Ternary alloy on the honeycomb lattice: how to share the energy among clusters

The infinite honeycomb lattice consists of the integer points (x, y) with x − y not divisible by 3, with metric R² = x² + xy + y². Each site holds an atom X, Y or Z. An X or Y has the energy −μ, and a pair of them has V, labelled by its symmetry class and species. Z has no energy.

class | R² | example | pairs per site
1 | 1 | (1,0) to (0,1) | 3/2
3 | 4 | (−1,0) to (1,0) | 3/2

Bound the ground-state energy per site, E₀, for (V₁_XX, V₁_YY, V₁_XY, V₃_XX, V₃_YY, V₃_XY, μ_X, μ_Y) = (6, 6, 3, −1, 2, 1, 12, 11), (5, 5, 1, −2, −3, 1, 2, 2) and (20, 12, −14, −2, 4, 7, 5, 27).

With θ and P the fractions of sites and of ordered pairs that hold those species, the energy per site is E = (3/2)V₁_XX P₁_XX + (3/2)V₁_YY P₁_YY + 3V₁_XY P₁_XY + (3/2)V₃_XX P₃_XX + (3/2)V₃_YY P₃_YY + 3V₃_XY P₃_XY − μ_X θ_X − μ_Y θ_Y. If a cluster's energy ε averages to E over its symmetry images, then E₀ ≥ min ε. Equal shares divide each coefficient by the number of such terms in the cluster. Optimized shares, from a linear program, move weight between terms that are congruent under the lattice's symmetries. Consistent marginals also allow differences of congruent products that are not in H, which average to zero too. Every bound is checked exactly on all states. The clusters need not be nested, and a site's letter also stands for its value.

sites | cluster | terms in θ_X, θ_Y, P₁_XX, P₁_YY, P₁_XY, P₃_XX, P₃_YY, P₃_XY | states up to symmetry
4 | a (0,−1), b (−1,0), c (1,0), d (0,1) | 4, 4, 2, 2, 4, 2, 2, 4 | 27
6 | a (1,0), b (2,0), c (0,1), d (2,1), e (0,2), f (1,2) | 6, 6, 6, 6, 12, 3, 3, 6 | 92
7 | a (1,−1), b (−1,0), c (1,0), d (2,0), e (−1,1), f (0,2), g (1,2) | 7, 7, 4, 4, 8, 4, 4, 8 | 1134

The 4-site cluster can be checked by hand. The table below lists its states up to symmetry, with their sums of the terms in θ_X, θ_Y, P₁_XX, P₁_YY, P₁_XY, P₃_XX, P₃_YY, P₃_XY, and their energies.
For (6, 6, 3, −1, 2, 1, 12, 11), equal shares for (θ_X, θ_Y, P₁_XX, P₁_YY, P₁_XY, P₃_XX, P₃_YY, P₃_XY) are (−3, −11/4, 9/2, 9/2, 9/4, −3/4, 3/2, 3/4), which gives ε₁ ≥ −29/4.
For (5, 5, 1, −2, −3, 1, 2, 2), equal shares are (−1/2, −1/2, 15/4, 15/4, 3/4, −3/2, −9/4, 3/4), which gives ε₂ ≥ −17/4.
For (20, 12, −14, −2, 4, 7, 5, 27), equal shares are (−5/4, −27/4, 15, 9, −21/2, −3/2, 3, 21/4), which gives ε₃ ≥ −71/2.

abcd | sums of its terms | 4ε₁ | 4ε₂ | 4ε₃
ZZZZ | 0, 0, 0, 0, 0, 0, 0, 0 | 0 | 0 | 0
ZZZX | 1, 0, 0, 0, 0, 0, 0, 0 | −12 | −2 | −5
ZZZY | 0, 1, 0, 0, 0, 0, 0, 0 | −11 | −2 | −27
ZZXX | 2, 0, 1, 0, 0, 0, 0, 0 | −6 | 11 | 50
ZZXY | 1, 1, 0, 0, 1, 0, 0, 0 | −14 | −1 | −74
ZZYY | 0, 2, 0, 1, 0, 0, 0, 0 | −4 | 11 | −18
ZXZX | 2, 0, 0, 0, 0, 0, 0, 0 | −24 | −4 | −10
ZXZY | 1, 1, 0, 0, 0, 0, 0, 0 | −23 | −4 | −32
ZXXZ | 2, 0, 0, 0, 0, 1, 0, 0 | −27 | −10 | −16
ZXXX | 3, 0, 1, 0, 0, 1, 0, 0 | −21 | 3 | 39
ZXXY | 2, 1, 0, 0, 1, 1, 0, 0 | −29 | −9 | −85
ZXYZ | 1, 1, 0, 0, 0, 0, 0, 1 | −20 | −1 | −11
ZXYX | 2, 1, 0, 0, 1, 0, 0, 1 | −23 | 0 | −58
ZXYY | 1, 2, 0, 1, 0, 0, 0, 1 | −13 | 12 | −2
ZYZY | 0, 2, 0, 0, 0, 0, 0, 0 | −22 | −4 | −54
ZYXX | 2, 1, 1, 0, 0, 0, 0, 1 | −14 | 12 | 44
ZYXY | 1, 2, 0, 0, 1, 0, 0, 1 | −22 | 0 | −80
ZYYZ | 0, 2, 0, 0, 0, 0, 1, 0 | −16 | −13 | −42
ZYYX | 1, 2, 0, 0, 1, 0, 1, 0 | −19 | −12 | −89
ZYYY | 0, 3, 0, 1, 0, 0, 1, 0 | −9 | 0 | −33
XXXX | 4, 0, 2, 0, 0, 2, 0, 0 | −18 | 10 | 88
XXXY | 3, 1, 1, 0, 1, 1, 0, 1 | −20 | 7 | −9
XXYY | 2, 2, 1, 1, 0, 0, 0, 2 | −4 | 28 | 74
XYXY | 2, 2, 0, 0, 2, 0, 0, 2 | −22 | 4 | −106
XYYX | 2, 2, 0, 0, 2, 1, 1, 0 | −25 | −17 | −142
XYYY | 1, 3, 0, 1, 1, 0, 1, 1 | −9 | 4 | −59
YYYY | 0, 4, 0, 2, 0, 0, 2, 0 | 4 | 4 | −12

For (6, 6, 3, −1, 2, 1, 12, 11), take species Y where x − y ≡ 1 mod 6; species Z for 5; otherwise species X (4-site cell). Its moments (θ_X, θ_Y, P₁_XX, P₁_YY, P₁_XY, P₃_XX, P₃_YY, P₃_XY) are (1/2, 1/4, 1/6, 0, 1/6, 1/2, 0, 0), so E₀ ≤ −13/2. The table gives a lowest state of each cluster under equal shares, and its lower bounds. Gaps, in brackets, are relative to the ordering energy (a uniformly random configuration’s energy minus this one’s), −25/6 + 13/2 = 7/3. An entry “same” repeats the bound to its left.

sites | lowest state | equal | optimized | marginals
4 | ZXXY | −29/4 (32%) | same | same
6 | ZXYZXY | −20/3 (7.1%) | same | same
7 | XYZXXXY | −17/2 (86%) | −29/4 (32%) | −20/3 (7.1%)

So −20/3 ≤ E₀ ≤ −13/2. On 7 sites equal shares pick XYZXXXY, which, averaged over the cluster's symmetries, gives ⟨cʸ⟩ = 0 but ⟨bʸ⟩ = 1 (aˣ is 1 if a holds X, and otherwise 0), although these are congruent. On 7 sites optimized shares still allow ZXXZYYX (1/4), XZYXXXZ (1/4), XYZXXXY (1/4) and YXXYZZX (1/4), which give ⟨cˣeˣ⟩ = 0 but ⟨eˣfˣ⟩ = 1/2.

For (5, 5, 1, −2, −3, 1, 2, 2), take species X at (0,1), (2,1); species Z at (1,0), (1,2); otherwise species Y, with periods (2,2), (−2,4) (8-site 2×2 cell). Its moments are (1/4, 1/2, 0, 1/6, 1/6, 1/4, 1/2, 0), so E₀ ≤ −11/4. Gaps, in brackets, are relative to the ordering energy, 1/6 + 11/4 = 35/12. Optimized shares gain nothing over equal ones on these clusters.

sites | lowest state | equal | marginals
4 | XYYX | −17/4 (51%) | same
6 | ZXYYXZ | −10/3 (20%) | same
7 | XYYXXXY | −17/4 (51%) | −10/3 (20%)

So −10/3 ≤ E₀ ≤ −11/4. On 7 sites optimized shares still allow XYYXXXY (1/2) and YXXYYYX (1/2), which give ⟨aʸbˣfʸ⟩ = 1/2 but ⟨aˣbʸfʸ⟩ = 0.

For (20, 12, −14, −2, 4, 7, 5, 27), take species Y where x − y ≡ 1 mod 3; otherwise species X (2-site cell). Its moments are (1/2, 1/2, 0, 0, 1/2, 0, 0, 1/2), so E₀ ≤ −53/2. Gaps, in brackets, are relative to the ordering energy, −22/3 + 53/2 = 115/6.

sites | lowest state | equal | optimized | marginals
4 | XYYX | −71/2 (47%) | same | same
6 | XYYXXY | −53/2 | same | same
7 | YXXYYYX | −519/14 (55%) | −71/2 (47%) | −53/2

So E₀ = −53/2. On 7 sites equal shares pick YXXYYYX, which gives ⟨aʸcˣ⟩ = 1 but ⟨bʸeˣ⟩ = 0. On 7 sites optimized shares still allow XYYXXXY (1/2) and YXXYYYX (1/2), which give ⟨aˣbʸ⟩ = 1/2 but ⟨eʸfˣ⟩ = 0.

The linear programs for the two largest clusters took 0.04 s on 6 sites and 0.4 s on 7 sites.